Quantum Max Cut on a graph with 7 vertices and 11 edges

On 7 qubits, hᵢⱼ = (1 − SWAPᵢⱼ)/2 projects on a singlet. Bound the top eigenvalue λ of Σ hᵢⱼ over the 11 edges 1–2, 1–7, 2–3, 2–4, 3–4, 3–5, 4–5, 4–7, 5–6, 5–7, 6–7.

Bounds are rounded outwards (lower ones down, upper ones up). Percentages come from the printed bounds, and the share of λ that the matching achieves is rounded down.

Any state's score bounds λ from below. A maximum cut, {1,3,4,6} | {2,5,7}, misses 3–4, 5–7, and scores 9/2 as a product state. Singlets on the matching 2–4, 3–5, 6–7 leave 1/4 on the other edges, and score 3 + 8/4 = 5.

From above, a star of d edges has Σh ≤ (d+1)/2, so the positive parts of 2⟨h⟩ − 1 form a fractional matching. Its dual, yᵢ + yⱼ ≥ 1 with y = 1/2 on every vertex, gives λ ≤ (11 + 3.5)/2 = 7.25.

Squares of Hermitian operators are nonnegative, and expand by h² = h and {hᵢⱼ, hᵢₖ} = (hᵢⱼ + hᵢₖ − hⱼₖ)/2.
  (3 − 2(h₁₂ + h₁₇))² = 9 − 6(h₁₂ + h₁₇) − 2h₂₇, weight 11
  (2 − (h₁₂ + h₂₃ + h₂₄))² = 4 − 2(h₁₂ + h₂₃ + h₂₄) − 0.5(h₁₃ + h₁₄ + h₃₄), weight 64
  (10 − 5h₃₅ − 4h₄₅ − 6h₅₆ − 3h₅₇)² = 100 − 42.5h₃₅ − 36h₄₅ − 48h₅₆ − 28.5h₅₇ − 10h₃₄ − 15h₃₆ − 7.5h₃₇ − 12h₄₆ − 6h₄₇ − 9h₆₇, weight 3
  (5 − 2(h₁₇ + h₆₇) − 3h₄₇ − h₅₇)² = 25 − 10(h₁₇ + h₆₇) − 13.5h₄₇ − 5.5h₅₇ − 3(h₁₄ + h₄₆) − (h₁₅ + h₅₆) − 2h₁₆ − 1.5h₄₅, weight 13
  (3 − 2(h₂₃ + h₂₄ + h₃₄))² = 9 − 6(h₂₃ + h₂₄ + h₃₄), weight 11
  (3 − 2(h₃₄ + h₃₅ + h₄₅))² = 9 − 6(h₃₄ + h₃₅ + h₄₅), weight 11
  (3 − 2(h₅₆ + h₅₇ + h₆₇))² = 9 − 6(h₅₆ + h₅₇ + h₆₇), weight 6
The weighted sum is ≥ 0, with constant 11×9 + 64×4 + 3×100 + 13×25 + 11×9 + 11×9 + 6×9 = 1232. Dropping non-edges, each coefficient of −h should reach 194:
  1–2: 11×6 + 64×2 = 194
  1–7: 11×6 + 13×10 = 196
  2–3: 64×2 + 11×6 = 194
  2–4: 64×2 + 11×6 = 194
  3–4: 64×0.5 + 3×10 + 2×11×6 = 194
  3–5: 3×42.5 + 11×6 = 193.5, short by 0.5
  4–5: 3×36 + 13×1.5 + 11×6 = 193.5, short by 0.5
  4–7: 3×6 + 13×13.5 = 193.5, short by 0.5
  5–6: 3×48 + 13×1 + 6×6 = 193, short by 1
  5–7: 3×28.5 + 13×5.5 + 6×6 = 193, short by 1
  6–7: 3×9 + 13×10 + 6×6 = 193, short by 1
Since h ≤ 1, λ ≤ (1232 + 4.5)/194 < 6.3738.

Diagonalization certifies 5.99066 ≤ λ ≤ 5.99067. Measured from the lower end, the stars are 21% off and these squares 6.4%. At level k of a hierarchy, a semidefinite program finds the best sum of squares of degree-k polynomials in Paulis or swaps:
  Pauli level 1 (21 moments): λ ≤ 8.0093, 34% off
  swap level 1 (126 moments): λ ≤ 6.0553, 1.1% off
  Pauli level 2 (126 moments): λ ≤ 6.0025, 0.20% off
  swap level 2 (231 moments, 2 s): λ ≤ 5.99067, <0.001% off

Uncertified ⟨h⟩ at swap level 1 (in brackets, the top eigenstate): 0.70 (0.69) on 1–2, 0.67 (0.68) on 1–7, 0.56 (0.56) on 2–3, 0.64 (0.67) on 2–4, 0.19 (0.10) on 3–4, 0.72 (0.74) on 3–5, 0.49 (0.52) on 4–5, 0.67 (0.69) on 4–7, 0.67 (0.65) on 5–6, 0.15 (0.13) on 5–7, 0.59 (0.58) on 6–7. The relaxation puts 7.553 on the 21 pairs within {1…7}, where a total spin ≥ 1/2 allows (7 − 1)(7 + 3)/8 = 7.5. That constraint alone gives 6.0437, closing 18% of the gap.

Total spin 7/2 scores 0. For each lower total spin S, the top eigenvalue, and its bound from swap level 1 with ⟨hS²⟩ = S(S+1)⟨h⟩ imposed:
  S = 5/2, irrep [6,1], dimension 7 − 1 = 6: 2.832; bound 2.835
  S = 3/2, irrep [5,2], dimension 21 − 7 = 14: 4.781; bound 4.860
  S = 1/2, irrep [4,3], dimension 35 − 21 = 14: 5.991; bound 6.038
Only S = 1/2 has a bound reaching λ.

By the printed squares alone, the matching achieves 5/6.3738 ≥ 78.4% of λ.